The dipole moment μ_z of FCHCHCHCHCHO from density matrices under an energy cap

C₅H₅FO is the planar all-trans zigzag F–CH–CH–CH–CH–CH–O, numbered 1 to 7 in that order. Its chain bonds lie in the yz plane at ±30° to +y, with the even atoms towards +z, and all its angles are 120°. It has F1–C2 = 1.33, C2–C3 = 1.35, C3–C4 = 1.45, C4–C5 = 1.36, C5–C6 = 1.47, C6–O7 = 1.22 and C–H = 1.09 Å. Ĥ is the Coulomb Hamiltonian of 8 π electrons (44 more are frozen) in 7 orbitals: π₁² π₂² π₃² π₄² of Hartree–Fock (RHF) in cc-pVDZ, and the 3 virtual π combinations closest to the STO-3G space. Its rounded integrals define a finite-basis problem, not the continuum one. Energies are in mEh, with totals counted from E(RHF) = −366.521 Eh. The Fock levels are π₁ −710 (87% on F1), π₂ −535 (45% on O7), π₃ −461 (32% on C3), π₄ −337 (31% on C5), π₅ 135 (25% on C4), π₆ 276 (30% on C6) and π₇ 378. Percentages are uncertified weights of orbitals on atoms and, below, of vectors in excitations i → a of the RHF determinant (only the largest are listed).

ψ is the lowest of 490 ¹A′ states (in Cs), and A is the dipole moment μ_z, Σqz over all charges q, about the centre of nuclear charge (in D). Operators are projected on these states. Enclose ⟨A⟩ in ψ by semidefinite programs over the 665 elements of the one- and two-electron density matrices, given the electron number N, the spin S and an upper bound U on the energy. Bounds are rounded outwards. Widths are taken from the printed bounds; other table entries, intermediate steps and diagnostics use unrounded values.

The one-electron matrix of A has the rounded eigenvalues −2.1, −1.84, −1.57, 0.8, 1.44, 1.57, 1.72, and the frozen electrons add −0.60. Filling the unrounded ones from either end with 4 pairs gives A₋ = −10.1 ≤ A ≤ A₊ = 10.5. Shell by shell, RHF gives −0.604 (frozen electrons) + 2×1.321 (π₁) − 2×0.170 (π₂) + 2×0.068 (π₃) + 2×0.175 (π₄) ≈ 2.18. Every state has ⟨O†O⟩ ≥ 0 for O ~ aa (D), a†a† (Q) and a†a (G), and ⟨O†O + OO†⟩ ≥ 0 for aaa (T1). For O ~ a†a that keep its spin and spatial symmetry, the eigenstate ψ also obeys 21 Brillouin equations ⟨[Ĥ, O]⟩ = 0 (B) and, being the lowest, stability, ⟨[O†, [Ĥ, O]]⟩ ≥ 0 (St). So ⟨A⟩ lies between the extremes of A over all density matrices that pass these tests and have ⟨Ĥ⟩ ≤ U; no gap is needed. With U = −79.78, from full CI, verified dual solutions give these intervals, whose widths are in units of 0.344, the distance from RHF's 2.184 to the uncertified true 1.840:
conditions | largest block | seconds | energy ≥ | ⟨A⟩ | width
D and occupations ≤ 2 | 28 | 0.97 | −3321 | [−10.1, 10.5] | 60
DQ | 28 | 1.6 | −438 | [−1.9, 4.3] | 18
DQG | 49 | 3.3 | −83.6 | [1.2, 2.4] | 3.5
DQG + B | 49 | 3.5 | −83.6 | [1.70, 1.96] | 0.76
DQG + T1 | 112 | 11 | −80.27 | [1.64, 2.04] | 1.2
DQG + T1 + B | 112 | 11 | −80.27 | [1.795, 1.881] | 0.25

B removes 78% of the DQG width. It cannot raise the energy bound, since the relaxed set is closed under orbital rotations. T1 takes the distance from that bound to U from 3.82 to 0.49, for which a square-root law predicts a width of 1.2×√(0.49/3.82) ≈ 0.43; it is 0.4. Keeping occupations between 0 and 2, DQG + B gives [1.61, 1.99] without D, [1.53, 2.00] without Q and [−1.2, 3.0] without G.

On states of this N and S, with the squares O†O sorted by O's spin, the DQG certificates read, with rounded multipliers, A − 1.2 ⪰ 0.0712(U − Ĥ) + squares, whose mean in ψ includes 34% from singlet D, 24% from singlet G and 24% from singlet Q; and 2.4 − A ⪰ 0.0722(U − Ĥ) + squares, whose mean in ψ includes 30% from singlet D, 26% from singlet G and 21% from singlet Q. DQG's extreme one-electron density matrices (uncertified) differ most in:
element | of A | at the minimum | in ψ | at the maximum
π₄–π₅ | 1.17 | −0.089 | −0.056 | 0.014
π₃–π₆ | 1.09 | −0.058 | −0.026 | 0.020
π₂–π₇ | 1.3 | −0.053 | −0.014 | 0.025
π₃–π₇ | 1.06 | −0.032 | 0.008 | 0.039
The minimum has |⟨[Ĥ, O]⟩| = 70 for the rotation of π₂ into π₇, and a violated doublet T1 condition, led by a(π₂) a(π₆) a(π₅). The maximum has |⟨[Ĥ, O]⟩| = 69 for the rotation of π₂ into π₇, and a violated doublet T1 condition, led by a(π₂) a(π₆) a(π₄).

Looser caps give these intervals, beside the extremes over genuine states under the same cap:
cap U | all ¹A′ states (uncertified) | DQG | DQG + B | DQG + B + St
none | – | [−10.1, 10.5] | [−7.1, 5.7] | [−3.8, 4.0]
0 (RHF) | [−0.6, 4.4] | [−0.7, 4.5] | [1.0, 2.4] | [1.0, 2.4]
−74.6 (CISD) | [1.2, 2.5] | [1.0, 2.7] | [1.62, 2.02] | [1.62, 2.02]
−79.78 (full CI) | [1.826, 1.854] | [1.2, 2.4] | [1.70, 1.96] | [1.70, 1.96]

Under the RHF and CISD caps, DQG + B gives a narrower interval than perfect knowledge of which density matrices belong to states would. With no cap, B and St leave 38% of DQG's interval, and B alone 62%. The RHF value, 2.1844, is first excluded by DQG + B, and DQG + T1 + B proves that correlation in this space lowers ⟨A⟩ by 0.303 to 0.390 D. ⟨A⟩ is positive, as DQG is the first to prove.